Bosons with density-assisted hopping on the triangular lattice at filling 1

Each site of the infinite triangular lattice holds any number of bosons, n = b†b. A site has 6 neighbours.
H = −Σ_⟨ij⟩ K_ij + Σ u_i, with K_ij = b_i†b_j + 0.2b_i†(n_i + n_j)b_j + h.c. and u = 5n(n − 1).
Bound e, the lowest energy per site at mean density ⟨n⟩ = 1.

Bounds and percentage ranges are rounded outwards (lower ends down, upper ends up). Gaps and other percentages come from the printed numbers.

Anderson's bound writes H as a sum of overlapping cluster Hamiltonians h, each at least its lowest level. A chemical potential handles the density: replacing u by v = u + 2n shifts e by 2. Each h conserves N = Σ n, so small N can be diagonalized (levels at or near the minimum are rounded down, to certified floors). For the tail of large N, h is bounded by a sum of one-site floors, since K_ij ≤ κ_i + κ_j with κ = 0.8n + 0.4n².
A bond has h = −K₁₂ + (1/6)(v₁ + v₂). On |1, 1⟩, |2, 0⟩ (symmetrized) it is [2/3, −2.4; −2.4, 7/3]. For N = 0…4 the lowest levels are 0, −0.667, −1.0406, −0.976, −0.49. For whole n the floor is (13/30)n² − 1.3n ≥ n − 3 on each end, so h ≥ N − 6, which is at least −1 from N = 5 on. So e ≥ −2 + 3 × (−1.0406) ≥ −5.122.

For the star of bonds around a site, let h be 0.53u + 1.1n at the centre, plus the mean of 0.47u + 1.63n − 3K over its 6 neighbours. For N = 0…9 the lowest levels are 0, −0.607, −1.03, −1.345, −1.576, −1.729, −1.8049, −1.804, −1.723, −1.561, and none is below −1.318 from there to N = 18. For whole n the floor is 1.45n² − 3.95n ≥ 0.6n − 3.3 on the centre and (23/120)n² − 0.52n ≥ 0.6n − 1.635 on each of 6 tips, so h ≥ 0.6N − 13.11, which is at least −1.71 from N = 19 on. The stars add up to H with u replaced by u + 2.73n, so e ≥ −2.73 − 1.8049 ≥ −4.535.

Trial states bound e from above. The best Gutzwiller product of one-site states that was found has probabilities P(0), P(1), … ≈ 0.261, 0.512, 0.196, 0.029, 0.002, <0.001, … with |⟨b⟩| = 0.96. From its unrounded amplitudes, on-site energy 2.972 and hopping −7.296 give e ≤ −4.324. Products of clusters of 2 sites, holding 1/6 of the bonds, give −4.329. Those of 3 sites, holding 1/3 of the bonds, give −4.335. Those of 4 sites, holding 5/12 of the bonds, give −4.339.

In the table, a cluster's bonds first have equal weights within a class, each with its share of its ends. Then each u, n and bond gets its own weight. The chemical potential is optimized for every entry. Sectors up to the listed N are certified one by one, on symmetric states, which hold the lowest level by Perron–Frobenius. A star's rim is the bonds among its tips. Gaps from the reweighted bounds to −4.339 are relative to T = 7.27, the size of the hopping energy in the cluster product.
clusters | sites | N ≤ | states in the largest sector | e ≥ (equal) | e ≥ (reweighted) | gap | seconds
bonds | 2 | 24 | 13 | −5.122 | −5.122 | 11% | 0.07
triangles | 3 | 8 | 10 | −4.835 | −4.835 | 6.8% | 0.04
two triangles on one bond | 4 | 10 | 91 | −4.703 | −4.699 | 5.0% | 0.2
stars | 7 | 21 | 1844 | −4.537 | −4.534 | 2.7% | 1
stars with their rims | 7 | 21 | 25699 | −4.549 | −4.534 | 2.7% | 15

Once averaged over the lattice's symmetries, a state has the same ⟨n⟩, ⟨u⟩ and ⟨K⟩ throughout each class, and reweighting exploits that. The optimum of the equally weighted stars with their rims has these uncertified averages:
part | averages | its best share of the class's u or K
α: 1 site of degree 6 | ⟨n⟩ = 1.00, ⟨u⟩ = 2.68 | 0.53
β: 6 sites of degree 3 | ⟨n⟩ = 1.00, ⟨u⟩ = 2.58 | 0.47
6 bonds α–β | ⟨K⟩ = 2.39 | 0.99
6 bonds β–β | ⟨K⟩ = 2.38 | 0.01
After reweighting, ⟨u⟩ = 2.65 on sites and ⟨K⟩ = 2.39 on bonds. Leaving the weights of n, of u or of the bonds unoptimized gives −4.539, −4.549 or −4.548. With all weights free, also making equivalent sites agree on every P(n) up to n = 4 adds nothing visible. At the reweighted optimum (−4.534) the 7-site cluster has N = 7, and P(n) ≈ 0.240, 0.543, 0.195, 0.021, 0.001, <0.001, … on a site of degree 6, against 0.258, 0.516, 0.196, 0.028, 0.002, <0.001, … in the cluster product. Thus −4.534 ≤ e ≤ −4.339, and the Gutzwiller bound is too high by 0.20% to 2.9% of T.

With the hopping scaled by s, using reweighted stars:
s | e ≥ | Gutzwiller e ≤ | its largest |⟨b⟩|
1/4 | −0.199 | −0.008 | 0.35
1/2 | −1.228 | −0.994 | 0.85
3/4 | −2.791 | −2.560 | 0.93
5/4 | −6.364 | −6.189 | 0.98
As e is concave in s, the true hopping energy at s = 1 is at least (−6.364 + 4.339)/0.25 = −8.1 and at most (−4.339 + 1.228)/0.5 = −6.222.